Magnetization steps of spins 1 on a 16-site fragment of the triangular lattice

All 16 sites have spin s = 1. H = Σ J Sᵢ·Sⱼ over 33 bonds:
J = 1 on 1–2, 1–3, 1–4, 2–4, 2–5, 3–4, 3–7, 4–5, 4–7, 4–8, 5–6, 5–8, 5–9, 6–9, 6–10, 7–8, 7–11, 7–12, 8–9, 8–12, 8–13, 9–10, 9–13, 9–14, 10–14, 11–12, 11–15, 12–13, 12–15, 12–16, 13–14, 13–16, 15–16
Bound the lowest energy E(S) of each total spin. With M the total Sᶻ, which M are provably the ground state's in H − hM?

Bounds on E(S) are rounded outwards (lower ones down, upper ones up). Gaps, steps and percentages come from the printed numbers.

The polarized state has E(16) = 33×1 = 33. A magnon Σ uᵢS⁻ᵢ lowers this by ε if εuᵢ = Σⱼ J sⱼ(uᵢ − uⱼ). Here Σⱼ J sⱼ is 3 on {1,2,3,6,10,11,14,15,16}, 6 on {4,8,9,12} and 5 on {5,7,13}, which leads to ε(ε − 3)²(ε − 8)(ε² − 12ε + 34)(ε⁵ − 20ε⁴ + 148ε³ − 494ε² + 711ε − 321)² = 0. The largest ε is 8. With each spin split into 2s spins 1/2, magnons are bosons whose hard cores and SᶻSᶻ repulsion (J > 0) only raise the energy, so E(16 − k) ≥ 33 − 8k, and ε is the saturation field. A mode with this ε has u = 9 on {8}, 1 on {1,2,3,5,6,7,10,11,13,14,15,16} and −7 on {4,9,12}.

For S = 10, split H − (177/35)M into solvable pieces and their symmetry images, whose minima add up to a lower bound. S(A) sums the spins on the sites A, and a ⊗ b → c gives the sizes of two spins and of their sum. M′ is a piece's own M:
  (89/140) S₁·S₂ − (89/70)M′ is least at 1 ⊗ 1 → 1: (89/140)×(−1) − (89/70)×1 = −267/140; likewise S₁·S₃, S₆·S₁₀, S₁₀·S₁₄, S₁₁·S₁₅ and S₁₅·S₁₆
  (1/7) S₄·S(1,2,3) − (3/7)M′ is least at 1 ⊗ 3 → 2: (1/7)×(−4) − (3/7)×2 = −10/7; likewise S₉·S(6,10,14) and S₁₂·S(11,15,16)
  (1/140) S₄·S(1,2,5,7) is least at 1 ⊗ 4 → 3: (1/140)×(−5) = −1/28 [6 images]
  (4/35) S₄·S(1,2,3,5,7) is least at 1 ⊗ 5 → 4: (4/35)×(−6) = −24/35; likewise S₉·S(5,6,10,13,14) and S₁₂·S(7,11,13,15,16)
  (22/35) S₅·S(2,6) − (66/35)M′ is least at 1 ⊗ 2 → 2: (22/35)×(−1) − (66/35)×2 = −22/5; likewise S₇·S(3,11) and S₁₃·S(14,16)
  (51/280) S(1,2,4)² − (51/70)M′ is least at spin 1: (51/280)×2 − (51/70)×1 = −51/140; likewise S(1,3,4)², S(6,9,10)², S(9,10,14)², S(11,12,15)² and S(12,15,16)²
  (13/70) S(2,4,5)² − (26/35)M′ is least at spin 1: (13/70)×2 − (26/35)×1 = −13/35; likewise S(3,4,7)², S(5,6,9)², S(7,11,12)², S(9,13,14)² and S(12,13,16)²
  (1/4) S(4,5,8)² − (59/70)M′ is least at spin 1: (1/4)×2 − (59/70)×1 = −12/35; likewise S(4,7,8)², S(5,8,9)², S(7,8,12)², S(8,9,13)² and S(8,12,13)²
Bonds in several pieces get their full J: 89/140 + 51/140 = 1 on 1–2; 2×51/140 + 1/7 + 4/35 + 2×1/140 = 1 on 1–4; 13/35 + 51/140 + 1/7 + 4/35 + 1/140 = 1 on 2–4; 22/35 + 13/35 = 1 on 2–5; 1/2 + 13/35 + 4/35 + 2×1/140 = 1 on 4–5; 2×1/2 = 1 on 4–8, 5–8 (and bonds equivalent by symmetry). The pieces' fields total 2×89/70 + 2×51/70 + 3/7 = 31/7 on 1, 10, 15; 66/35 + 89/70 + 26/35 + 51/70 + 3/7 = 177/35 on 2, 3, 6, 11, 14, 16; 2×59/70 + 2×26/35 + 2×51/70 + 3/7 = 177/35 on 4, 9, 12; 66/35 + 2×59/70 + 2×26/35 = 177/35 on 5, 7, 13; 6×59/70 = 177/35 on 8. The field missing on single spins costs at most 3×(22/35)×1 = 66/35. Subtract the squares' s(s+1) terms, 1557/70. The sum is −6×267/140 − 3×10/7 − 6×1/28 − 3×24/35 − 3×22/5 − 6×51/140 − 6×13/35 − 6×12/35 − 66/35 − 1557/70 = −309/5, so at M = S, E(S) ≥ −309/5 + (177/35)S.

A moment bound minimizes ⟨H⟩ requiring only ⟨O†O⟩ ≥ 0 for spin polynomials O of a given degree, and that S² acts as S(S+1) in the moments used. From degree 2 it also uses two facts about a sector's lowest state: ⟨[H, Sᵢ·Sⱼ×Sₖ]⟩ = 0, and ⟨[O, [H, O]]⟩ ≥ 0 for O = Σ c Sᵢ·Sⱼ. At S = 10 the sizes are 26 (<0.1 s) and 1302 (5 s) moments. Certified bounds on E(S), with the pieces retuned for each S:
S | multiplets | magnons ≥ | pieces ≥ | degree 1 ≥ | degree 2 ≥ | trial ≤
15 | 15 | 25.000 | 24.134 | 2.694 | 24.829 | 25.000
14 | 120 | 17.000 | 15.681 | −3.841 | 17.425 | 17.729
13 | 664 | 9.000 | 7.468 | −9.004 | 10.655 | 10.998
12 | 2820 | 1.000 | 0.771 | −13.290 | 4.479 | 4.842
11 | 9708 | −7.000 | −5.229 | −17.194 | −1.130 | −0.830
10 | 28,000 | −15.000 | −11.229 | −20.726 | −6.155 | −6.069
9 | 69,120 | −23.000 | −15.556 | −23.892 | −9.829 | −9.370
8 | 148,122 | −31.000 | −19.334 | −26.695 | −13.057 | −12.401
7 | 278,070 | −39.000 | −22.500 | −29.139 | −15.899 | −15.151
6 | 459,576 | −47.000 | −25.500 | −31.223 | −18.365 | −17.574
5 | 669,240 | −55.000 | −28.500 | −32.945 | −20.455 | −19.652
4 | 854,880 | −63.000 | −31.500 | −34.299 | −22.168 | −21.376
3 | 945,504 | −71.000 | −34.000 | −35.269 | −23.490 | −22.732
2 | 877,320 | −79.000 | −36.000 | −35.818 | −24.392 | −23.652
1 | 625,992 | −87.000 | −36.000 | −35.877 | −24.811 | −24.105
0 | 227,475 | −95.000 | −36.000 | −35.041 | −24.708 | −23.989

Relative to the spectrum's width, about 33 + 24.105 = 57.105, the worst gaps to the trial energies are 124% for magnons (at S = 0), 22% for pieces (at S = 2), 39% for degree 1 (at S = 15) and 1.4% for degree 2 (at S = 5).

M = S is lowest wherever its trial energy − hS is below the lower bound − hS′ of every other spin S′. That proves these steps below saturation:
  M = 10 between h = −6.069 + 9.829 = 3.76 and −1.13 + 6.069 = 4.939
  M = 14 between h = 17.729 − 10.655 = 7.074 and 25 − 17.729 = 7.271
  M = 15 between h = 25 − 17.425 = 7.575 and 33 − 25 = 8
The widest of these, at 5/8 of the full M, spans 15% of the saturation field. The table leaves M = 0, 1, 2, 3, 4, 5, 6, 7, 8, 9, 11, 12 and 13 undecided.